Gap between bands 1 and 2 in the continuum model of graphene twisted by 1.1°, with a sublattice mass

Write wave vectors in the basis of two unit moiré reciprocal vectors, the second 60° anticlockwise of the first, so that G has integer entries and K = (1/3, 1/3). In one valley and in meV, layer 1 has 330 σ·p + 10 σz with p = k + G + K, and layer 2 has 330 σ·p with p = k + G − K. Tunnelling from 2 to 1 is T = Σ (110 σ·n) exp(iq·r), over q = (−1/3, −1/3), (2/3, −1/3), (−1/3, 2/3), where n is q's direction turned anticlockwise by 90°. Number the bands in order as …, −1, 1, …, continuing from the bare cones. Bound Δ = min E₂(k) − max E₁(k).

Bounds, including those on ‖W‖ and |k| below, are rounded outwards (lower ones down, upper ones up). Percentages and bounds on Δ come from the printed numbers.

T has two off-diagonal entries, each 110 times a sum of three phases. So W, which is all of H but the kinetic term, has ‖W‖ ≤ 3×110 + 10 = 340.

H has no lowest level, so a truncated matrix A gives no bound by itself. In the window |E| < 180, and for |k| ≤ 0.578, an omitted wave keeps a margin d = 330(|G ± K| − 0.578) − 340 − 180. If every d is positive, the omitted block of H − E has an inverse between ±1/d, even while W is being switched on. So by the Schur complement, with N states kept, bands 1 and 2 lie between levels N/2 + 1 and N/2 + 2 of A − R and the same levels of A + R, where R = Σ W|p⟩⟨p|W/d over the omitted states. A bound counts only if it falls inside the window. Where a coarse search puts the edges:

states | least d | E₁ at Γ, in A | certified | E₂ at Γ, in A | certified
24 | 330(√(7/3) − 0.578) − 520 ≈ −207 | 5.44 | no bound | 105.56 | no bound
48 | 330(√(13/3) − 0.578) − 520 ≈ −24 | 5.39 | no bound | 105.17 | no bound
108 | 330(√(25/3) − 0.578) − 520 ≈ 242 | 5.425 | [5.425, 5.426] | 105.240 | [105.239, 105.241]

In A, E₁ is too low with 48 states and too high with 24 states, and E₂ is too low with 48 states and too high with 24 states. Threefold rotations leave 1/3 of the zone, a polygon with corners Γ = (0, 0), M′ = (1/2, −1/2), M = (0, 1/2), K′ = (2/3, −1/3) and K = (1/3, 1/3).

k | bare cones | E₁ | E₂
Γ | 191, 191 | [5.4, 5.5] | [105.2, 105.3]
M′ | 95, 95 | [5.0, 5.1] | [137.3, 137.4]
K | 0, 191 | [4.6, 4.7] | [151.0, 151.2]
K′ | 0, 191 | [5.3, 5.4] | [150.9, 151.0]

A is affine in k. On a triangle, the top Ritz value of A + R in the centre's states up to band 1 is convex, and so greatest at a corner. Six triangles give E₁ ≤ 35.1:

corners | top Ritz value there
Γ, M, (1/6, 1/6) | 26.6, 22.5, 7.9
Γ, (1/3, −1/6), K | 26.6, 16.7, 35.1
Γ, M′, (1/3, −1/6) | 26.5, 22.6, 8.2
(1/6, 1/6), M, K | 12.0, 11.9, 11.3
(1/3, −1/6), M′, K′ | 12.3, 12.0, 12.0
(1/3, −1/6), K′, K | 14.9, 20.9, 32.6

For E₂, add to A − R a large multiple of the projector on the centre's states up to band 1. By its rank, the least eigenvalue is still at most the level that bounds E₂. That is concave, and so least at a corner. Six triangles give E₂ ≥ 81.4:

corners | least eigenvalue there
Γ, M, (1/6, 1/6) | 81.4, 123.3, 121.4
Γ, (1/3, −1/6), K | 81.4, 110.6, 125.4
Γ, M′, (1/3, −1/6) | 81.4, 123.3, 121.3
(1/6, 1/6), M, K | 119.0, 129.6, 146.8
(1/3, −1/6), M′, K′ | 118.9, 129.6, 146.7
(1/3, −1/6), K′, K | 115.4, 137.8, 120.9

Conversely, E₁ ≥ 5.425 at Γ and E₂ ≤ 105.241 there too, so Δ ≤ 99.816. The slack is the distance to that, as a share of its size. Now bisect the worst cell repeatedly, each half keeping its parent's bound if that is better.

triangles | max E₁ ≤ | min E₂ ≥ | Δ ≥ | slack | time
6 + 6 | 35.1 | 81.4 | 46.3 | 54% | 0.2 s
24 + 24 | 12.3 | 104.3 | 92.0 | 7.8% | 0.9 s
100 + 100 | 7.1 | 105.2 | 98.1 | 1.7% | 4.2 s
400 + 100 | 5.68 | 105.23 | 99.55 | 0.27% | 11 s

So 99.55 ≤ Δ ≤ 99.816 meV. Discarding the cells whose bounds rule them out puts the minimum within 0.0091 of Γ, up to symmetry.